Six-state clock model on the pyrochlore lattice, with J₁, J₂ and J₃

The infinite pyrochlore lattice has sites (0,0,0), (1,1,0), (1,0,1), (0,1,1), repeated with periods (2,2,0), (2,0,2) and (0,2,2), with metric R² = x² + y² + z². Each site has an angle φ that is a multiple of 60°, and H = Σ 2J cos(φᵢ − φⱼ), counting each pair once, with couplings labelled by symmetry class.

class | R² | example | pairs per site
1 | 2 | (0,0,0) to (1,1,0) | 3
2 | 6 | (0,0,0) to (2,−1,1) | 6
3 | 8 | (0,0,0) to (−2,2,0), no site at its midpoint | 3

Bound the ground-state energy per site, E₀, for (J₁, J₂, J₃) = (−4, 2, 1).

With spatial averages C = ⟨2cos(φᵢ − φⱼ)⟩, the energy per site is E = 3J₁C₁ + 6J₂C₂ + 3J₃C₃. An inequality that holds in every state of a small cluster can be averaged over all the cluster's symmetry images. That makes it a linear constraint on these moments in any configuration, periodic or not. Below, a, b, c, … are the values on a cluster's sites, in order, and brackets give the classes of their pairs. Each step adds a constraint that the last optimum violates, and minimizes E again. The steps were picked from a wider search, with the final certificate known.

For (−4, 2, 1), E = −12C₁ + 12C₂ + 3C₃. Term by term, E ≥ −54 at the moments (C₁, C₂, C₃) = (2, −2, −2).
On the triangle a (−1,−1,0), b (0,0,0), c (1,0,1) [ab, bc in class 1; ac in 2], with [ab] for 2cos(a − b), −3[ab] + 2[ac] − 3[bc] ≥ −8 in all 6³ states, so L₁ = 4 − 3C₁ + C₂ ≥ 0. It was −4 at the last optimum; now linear programming gives E ≥ −38 at (2/3, −2, −2).
On the equilateral triangle a (2,2,0), b (1,0,1), c (3,1,2) [all pairs in class 2], [ab] + [ac] + [bc] ≥ −3 in all 6³ states, so L₂ = 1 + C₂ ≥ 0. It was −1; now E ≥ −30 at (1, −1, −2).
On (0,0,0), (−2,2,0), (−2,0,2) [all pairs in class 3], [ab] + [ac] + [bc] ≥ −3 in all 6³ states, so L₃ = 1 + C₃ ≥ 0. It was −1; now E ≥ −27 at (1, −1, −1).
On the regular hexagon a (1,1,0), b (2,2,0), c (1,0,1), d (3,2,1), e (2,0,2), f (3,1,2), add these lines, whose means follow the arrows:
  −([ab] + [ac] + [bd] + [ce] + [df] + [ef]) → −6C₁
  [ad] + [ae] + [bc] + [bf] + [cf] + [de] → 6C₂
  −([af] + [be] + [cd]) → −3C₃
Over 6⁶ states the least sum is −6, so L₄ = 2 − 2C₁ + 2C₂ − C₃ ≥ 0. It was −1; now E ≥ −21 at (5/4, −1/4, −1).
On a (1,1,0), b (2,2,0), c (1,0,1), d (0,1,1), e (2,0,2), f (0,2,2), add:
  −9([ab] + [ce] + [df]) − 10([ac] + [ad] + [cd]) → −57C₁
  6([ae] + [af] + [bc] + [bd] + [cf] + [de]) → 36C₂
  9([be] + [bf] + [ef]) → 27C₃
Over 6⁶ states the least sum is −97, so L₅ = 97 − 57C₁ + 36C₂ + 27C₃ ≥ 0. It was −41/4, but (16/21, −31/42, −1) still reaches −21.
On the sites of L₅, add:
  −([ab] + [ce] + [df]) − 4([ac] + [ad] + [cd]) → −15C₁
  5([ae] + [af] + [bc] + [bd] + [cf] + [de]) → 30C₂
  14([be] + [bf] + [ef]) → 42C₃
Over 6⁶ states the least sum is −70, so L₆ = 70 − 15C₁ + 30C₂ + 42C₃ ≥ 0. It was −39/7; now E ≥ −327/16 at (43/48, −55/96, −15/16).
The certificate is E + 327/16 = (51/16)L₄ + (15/208)L₅ + (21/208)L₆, in which no term is negative. From above, a search of periodic cells suggests φ = 240° where y ≡ 1 mod 4; φ = 180° for 2; φ = 60° for 3; otherwise φ = 0° (8-site cell). Per cell 2cos(φᵢ − φⱼ) sums to 16 over 24, −32 over 48 and −16 over 24 pairs, and the moments are (2/3, −2/3, −2/3), so −327/16 ≤ E₀ ≤ −18. The gap, (15/208)·17 + (21/208)·12 = 39/16, comes from L₅ = 17 and L₆ = 12. The search did not close it.
Relative to the ordering energy (a uniformly random configuration’s energy minus this one’s), 18, the gap went 200%, 111%, 67%, 50%, 17%, 17%, 14%, and dropping one constraint widens it to 36% (L₄), 17% (L₅) or 17% (L₆). The simpler choice of φ = 0° everywhere has moments (2, 2, 2), so the certificate's nonzero terms are L₅ = 109 and L₆ = 184, and it lies (15/208)·109 + (21/208)·184 = 423/16 above the lower bound.

The searches whose results were kept took 0.1 s, with candidate clusters already listed.